Ising model on the fcc lattice, with J₁, J₂, W₁, W₂ and h

The infinite fcc lattice consists of the integer points (x, y, z) with x + y + z even, with metric R² = x² + y² + z². Each site has a spin σ = ±1, and H = Σ J σᵢσⱼ + Σ W σᵢσⱼσₖ − Σ h σᵢ, counting each pair once, with couplings labelled by symmetry class. W₁ acts on every image of the equilateral triangle (0,0,0), (1,1,0), (1,0,1) (8 per site). W₂ acts on every image of the right triangle (0,0,0), (2,0,0), (1,1,0) (12 per site).

class | R² | example | pairs per site
1 | 2 | (0,0,0) to (1,1,0) | 6
2 | 4 | (0,0,0) to (2,0,0) | 3

Bound the ground-state energy per site, E₀, for (J₁, J₂, W₁, W₂, h) = (5, −1, −2, 1, 3), (6, 5, 2, 3, 1), (5, 3, −1, −3, 6), (6, 1, −1, 1, 8) and (4, −1, 1, 1, 21).

With spatial averages M = ⟨σ⟩, C = ⟨σᵢσⱼ⟩ and T = ⟨σᵢσⱼσₖ⟩, the energy per site is E = 6J₁C₁ + 3J₂C₂ + 8W₁T₁ + 12W₂T₂ − hM. An inequality that holds in every state of a small cluster can be averaged over all the cluster's symmetry images. That makes it a linear constraint on these moments in any configuration, periodic or not. Below, a, b, c, … are the values on a cluster's sites, in order, and brackets give the classes of their pairs. Each step adds a constraint that the last optimum violates, and minimizes E again. The steps were picked from a wider search, with the final certificate known.

For (5, −1, −2, 1, 3), E = −3M + 30C₁ − 3C₂ − 16T₁ + 12T₂. Term by term, E ≥ −64 at the moments (M, C₁, C₂, T₁, T₂) = (1, −1, 1, 1, −1).
On the pair a (0,0,0), b (1,1,0) [in class 1], L₁ = ⟨(1−a)(1−b)⟩ = 1 − 2M + C₁ ≥ 0. It was −2 at the last optimum; now linear programming gives E ≥ −61 at (0, −1, 1, 1, −1).
On the equilateral triangle a (0,0,0), b (1,1,0), c (1,0,1) [all pairs in class 1], ⟨(a+b+c)²⟩ = 3 + 6C₁ ≥ 1, as the sum is odd, so L₂ = 1 + 3C₁ ≥ 0. It was −2; now E ≥ −42 at (1/3, −1/3, 1, 1, −1).
On (0,0,0), (2,0,0), (1,1,0) [ab in class 2; abc in T₂], ⟨(1−a)(1+b)(1−c) + (1+a)(1−b)(1−c)⟩ = 2 − 2M − 2C₂ + 2T₂, so L₃ = 1 − M − C₂ + T₂ ≥ 0. It was −4/3; now E ≥ −38 at (1/3, −1/3, −1/3, 1, −1).
On (0,0,0), (1,1,0), (1,0,1) [all pairs in class 1; abc in T₁], L₄ = ⟨(1−a)(1−b)(1−c)⟩ = 1 − 3M + 3C₁ − T₁ ≥ 0. It was −2, but (−1/3, −1/3, 1/3, 1, −1) still reaches −38.
On (0,0,0), (2,0,0), (1,1,0) [ac, bc in class 1; ab in 2; abc in T₂], L₅ = ⟨(1+a)(1+b)(1+c)⟩ = 1 + 3M + 2C₁ + C₂ + T₂ ≥ 0. It was −4/3; now E ≥ −32 at (−1/3, −1/3, 1, 1, −1/3).
On the regular tetrahedron a (0,0,0), b (1,1,0), c (1,0,1), d (0,1,1), add these lines, whose means follow the arrows:
  −(a + b + c + d) → −4M
  2(ab + ac + ad + bc + bd + cd) → 12C₁
  −3(abc + abd + acd + bcd) → −12T₁
Over 2⁴ states the least sum is −4, so L₆ = 1 − M + 3C₁ − 3T₁ ≥ 0. It was −8/3; now E ≥ −19 at (0, −1/3, 1/3, 0, −2/3).
On the tetrahedron a (0,0,0), b (2,0,0), c (1,1,0), d (1,0,1), add:
  a + b → 2M
  2cd + ac + ad + bc + bd → 6C₁
  acd + bcd → 2T₁
  2(abc + abd) → 4T₂
Over 2⁴ states the least sum is −2, so L₇ = 1 + M + 3C₁ + T₁ + 2T₂ ≥ 0. It was −4/3; now E ≥ −78/5 at (−1/5, 1/5, 1/5, 3/5, −1).
On the sites of L₇, add:
  −(a + b) → −2M
  2cd − (ac + ad + bc + bd) → −2C₁
  −(acd + bcd) → −2T₁
  2(abc + abd) → 4T₂
Over 2⁴ states the least sum is −2, so L₈ = 1 − M − C₁ − T₁ + 2T₂ ≥ 0. It was −8/5; now E ≥ −31/2 at (−1/2, 0, 1, 1/2, −1/2).
The certificate is E + 31/2 = (77/16)L₃ + (29/16)L₅ + (99/16)L₆ + (21/8)L₇ + (1/16)L₈, in which no term is negative. From above, a search of periodic cells suggests σ = +1 only at (0,0,0), with periods (2,0,0), (0,2,0), (0,0,2) (4-site cell, L1₂ order). Per cell 12 of 24 and 0 of 12 pairs are antiparallel, which matches the optimum, so E₀ = −31/2.
Relative to the ordering energy (a uniformly random configuration’s energy minus this one’s), 31/2, the gap went 313%, 294%, 171%, 145%, 145%, 106%, 23%, 0.65%, 0, and dropping one constraint reopens it to 1.8% (L₅), 106% (L₆), 23% (L₇) or 0.65% (L₈). Dropping just L₃ costs nothing. As C₁ = −(1/8)L₃ − (1/8)L₅ + (1/8)L₆ + (1/4)L₇ − (1/8)L₈, any configuration within ε of E₀ has −2ε ≤ C₁ ≤ (2/21)ε.

For (6, 5, 2, 3, 1), E = −M + 36C₁ + 15C₂ + 16T₁ + 36T₂. With L₁ to L₈, E ≥ −46 at (3/5, 1/5, −1, −1, −3/5).
On (0,0,0), (2,0,0) [in class 2], L₉ = ⟨(1−a)(1−b)⟩ = 1 − 2M + C₂ ≥ 0. It was −6/5; now E ≥ −40 at (0, 1/2, −1, −1, −3/4).
On the square a (1,−1,0), b (0,0,0), c (2,0,0), d (1,1,0), add:
  a + b + c + d → 4M
  2(ab + ac + bd + cd) → 8C₁
  2(ad + bc) → 4C₂
  3(abc + abd + acd + bcd) → 12T₂
Over 2⁴ states the least sum is −4, so L₁₀ = 1 + M + 2C₁ + C₂ + 3T₂ ≥ 0. It was −5/4; now E ≥ −31 at (0, 0, −1, −1, 0).
On the regular octahedron a (1,0,−1), b (1,−1,0), c (0,0,0), d (2,0,0), e (1,1,0), f (1,0,1), add:
  2(a + b + c + d + e + f) → 12M
  4(ab + ac + ad + ae + bc + bd + bf + ce + cf + de + df + ef) → 48C₁
  4(af + be + cd) → 12C₂
  3(abc + abd + ace + ade + bcf + bdf + cef + def) → 24T₁
  3(abe + abf + acd + acf + adf + aef + bcd + bce + bde + bef + cde + cdf) → 36T₂
Over 2⁶ states the least sum is −12, so L₁₁ = 1 + M + 4C₁ + C₂ + 2T₁ + 3T₂ ≥ 0. It was −2; now E ≥ −18 at (0, 3/4, −1, −3/4, −1/2).
On the sites of L₅, L₁₂ = ⟨(1−a)(1−b)(1+c)⟩ = 1 − M − 2C₁ + C₂ + T₂ ≥ 0. It was −2; now E ≥ −52/3 at (1/3, 0, −1/3, 0, −1/3).
The certificate is E + 52/3 = (7/3)L₈ + (13/3)L₉ + (7/6)L₁₀ + (55/6)L₁₁ + (1/3)L₁₂. Take σ = −1 only where 3x + 5y − z ≡ 0, 4 mod 12 (6-site cell). Per cell 18 of 36 and 12 of 18 pairs are antiparallel, which matches the optimum, so E₀ = −52/3.
Relative to the ordering energy, 52/3, the gap went 165%, 131%, 79%, 3.8%, 0, and dropping one constraint reopens it to 0.45% (L₈), 2.3% (L₁₀), 79% (L₁₁) or 3.8% (L₁₂). Dropping just L₉ costs nothing. The simpler choice of σ = −1 only where x + y − z ≡ 0 mod 4 (2-site cell, L1₁ order) has moments (0, 0, −1, 0, 0), so the certificate's nonzero term is L₈ = 1, and it lies (7/3)·1 = 7/3 above the lower bound.

For (5, 3, −1, −3, 6), E = −6M + 30C₁ + 9C₂ − 8T₁ − 36T₂. With L₁ to L₁₂, E ≥ −55 at (0, −1/3, −1, 0, 1).
On (0,0,0), (2,0,0), (1,1,0) [ac, bc in 1; ab in 2], (a+b+c)² ≥ 1 gives L₁₃ = 1 + 2C₁ + C₂ ≥ 0. It was −2/3; now E ≥ −49 at (0, −1/3, −1/3, 0, 1).
On the sites of L₁₀, add:
  −(a + b + c + d) → −4M
  2(ab + ac + bd + cd) → 8C₁
  2(ad + bc) → 4C₂
  −3(abc + abd + acd + bcd) → −12T₂
Over 2⁴ states the least sum is −4, so L₁₄ = 1 − M + 2C₁ + C₂ − 3T₂ ≥ 0. It was −3; now E ≥ −79/3 at (−1, 0, 1, 2/3, 1).
On a (1,−1,0), b (0,0,0), c (2,0,0), d (1,1,0), e (1,0,1), add:
  4e + a + b + c + d → 8M
  2(ae + be + ce + de) + ab + ac + bd + cd → 12C₁
  −2(ad + bc) → −4C₂
  −(abe + ace + bde + cde) → −4T₁
  −3(abc + abd + acd + bcd) − 4(ade + bce) → −20T₂
Over 2⁵ states the least sum is −8, so L₁₅ = 2 + 2M + 3C₁ − C₂ − T₁ − 5T₂ ≥ 0. It was −20/3; now E ≥ −17 at (−1/2, 1/2, −1, 1, 1/2).
On the sites of L₁₁, add:
  −2(a + b + c + d + e + f) → −12M
  4(ab + ac + ad + ae + bc + bd + bf + ce + cf + de + df + ef) → 48C₁
  4(af + be + cd) → 12C₂
  −3(abc + abd + ace + ade + bcf + bdf + cef + def) → −24T₁
  −3(abe + abf + acd + acf + adf + aef + bcd + bce + bde + bef + cde + cdf) → −36T₂
Over 2⁶ states the least sum is −12, so L₁₆ = 1 − M + 4C₁ + C₂ − 2T₁ − 3T₂ ≥ 0. It was −1; now E ≥ −69/5 at (−3/5, 3/5, −1, 3/5, 3/5).
On the sites of L₉, L₁₇ = ⟨(1+a)(1+b)⟩ = 1 + 2M + C₂ ≥ 0. It was −6/5; now E ≥ −171/13 at (−3/13, 9/13, −7/13, 9/13, 9/13).
On the sites of L₅, L₁₈ = ⟨(1+a)(1+b)(1−c)⟩ = 1 + M − 2C₁ + C₂ − T₂ ≥ 0. It was −24/13; now E ≥ −13 at (−1/3, 0, −1/3, 0, 1/3).
The certificate is E + 13 = (77/12)L₁₄ + (4/3)L₁₅ + (10/3)L₁₆ + (1/2)L₁₇ + (1/12)L₁₈. Take σ = +1 only where 3x + 5y − z ≡ 0, 4 mod 12 (6-site cell). Per cell 18 of 36 and 12 of 18 pairs are antiparallel, which matches the optimum, so E₀ = −13.
Relative to the ordering energy, 13, the gap went 323%, 277%, 103%, 31%, 6.2%, 1.2%, 0, and dropping one constraint reopens it to 98% (L₁₄), 62% (L₁₅), 22% (L₁₆) or 1.2% (L₁₈). Dropping just L₁₇ costs nothing. The simpler choice of σ = +1 everywhere has moments (1, 1, 1, 1, 1), so the certificate's nonzero term is L₁₇ = 4, and it lies (1/2)·4 = 2 above the lower bound.

For (6, 1, −1, 1, 8), E = −8M + 36C₁ + 3C₂ − 8T₁ + 12T₂. With L₁ to L₁₈, E ≥ −79/7 at (1/7, −1/7, 3/7, 1/7, −3/7).
On the sites of L₁₁, add:
  6(a + b + c + d + e + f) → 36M
  8(ab + ac + ad + ae + bc + bd + bf + ce + cf + de + df + ef) → 96C₁
  8(af + be + cd) → 24C₂
  3(abc + abd + ace + ade + bcf + bdf + cef + def) → 24T₁
  7(abe + abf + acd + acf + adf + aef + bcd + bce + bde + bef + cde + cdf) → 84T₂
Over 2⁶ states the least sum is −24, so L₁₉ = 2 + 3M + 8C₁ + 2C₂ + 2T₁ + 7T₂ ≥ 0. It was −4/7; now E ≥ −11 at (0, −1/3, 1/3, 0, 0).
The certificate is E + 11 = 3L₄ + (15/4)L₆ + (5/4)L₇ + 2L₁₁ + (1/2)L₁₉. Take σ = −1 only where 2x + z ≡ 0, 1 mod 4 (4-site cell, chalcopyrite-like order). Per cell 16 of 24 and 4 of 12 pairs are antiparallel, which matches the optimum, so E₀ = −11.
Relative to the ordering energy, 11, the gap went 2.6%, 0, and dropping one constraint reopens it to 22% (L₄), 67% (L₆), 2.0% (L₇) or 2.6% (L₁₉). Dropping just L₁₁ costs nothing. As C₂ = 1/3 − (1/3)L₄ + (5/12)L₆ − (17/12)L₇ + (4/3)L₁₁ − (1/6)L₁₉, any configuration within ε of E₀ has 1/3 − (17/15)ε ≤ C₂ ≤ 1/3 + (2/3)ε.

For (4, −1, 1, 1, 21), E = −21M + 24C₁ − 3C₂ + 8T₁ + 12T₂. With L₁ to L₁₉, E ≥ −22 at (1/3, −1/3, 1, −1, 1/3).
On the regular tetrahedron a (0,0,0), b (1,1,0), c (1,0,1), d (0,1,1) [all pairs in class 1], ⟨(a+b+c+d−1)²⟩ = 5 − 8M + 12C₁ ≥ 1, so L₂₀ = 1 − 2M + 3C₁ ≥ 0. It was −2/3; now E ≥ −20 at (1/2, 0, 1/2, −1, 0).
On the sites of L₆, add:
  a + b + c + d → 4M
  2(ab + ac + ad + bc + bd + cd) → 12C₁
  3(abc + abd + acd + bcd) → 12T₁
Over 2⁴ states the least sum is −4, so L₂₁ = 1 + M + 3C₁ + 3T₁ ≥ 0. It was −3/2; now E ≥ −73/4 at (1/2, 0, 1/4, −1/2, −1/4).
On the sites of L₁₁, add:
  −8(a + b + c + d + e + f) → −48M
  2(ab + ac + ad + ae + bc + bd + bf + ce + cf + de + df + ef) → 24C₁
  −8(af + be + cd) → −24C₂
  abc + abd + ace + ade + bcf + bdf + cef + def → 8T₁
  6(abe + abf + acd + acf + adf + aef + bcd + bce + bde + bef + cde + cdf) → 72T₂
Over 2⁶ states the least sum is −32, so L₂₂ = 4 − 6M + 3C₁ − 3C₂ + T₁ + 9T₂ ≥ 0. It was −5/2; now E ≥ −91/6 at (1/2, 0, 0, −1/2, −1/18).
On the sites of L₅, L₂₃ = ⟨(1−a)(1−b)(1−c)⟩ = 1 − 3M + 2C₁ + C₂ − T₂ ≥ 0. It was −4/9; now E ≥ −29/2 at (1/2, 0, 2/3, −1/2, 1/6).
The certificate is E + 29/2 = (9/4)L₁ + (31/12)L₂₀ + (13/6)L₂₁ + (3/2)L₂₂ + (3/2)L₂₃. Take σ = −1 only where 2x + z ≡ 0 mod 4 (4-site cell, D0₂₂ order). Per cell 12 of 24 and 2 of 12 pairs are antiparallel, which matches the optimum, so E₀ = −29/2.
Relative to the ordering energy, 29/2, the gap went 52%, 38%, 26%, 4.6%, 0, and dropping one constraint reopens it to 25% (L₂₁), 26% (L₂₂) or 4.6% (L₂₃). Dropping just L₁ or L₂₀ costs nothing. The simpler choice of σ = −1 only where x − z ≡ 0 mod 3 (3-site cell) has moments (1/3, −1/9, 1/9, −1/3, −1/9), so the certificate's nonzero term is L₁ = 2/9, and it lies (9/4)·(2/9) = 1/2 above the lower bound.

The searches whose results were kept took 2 s.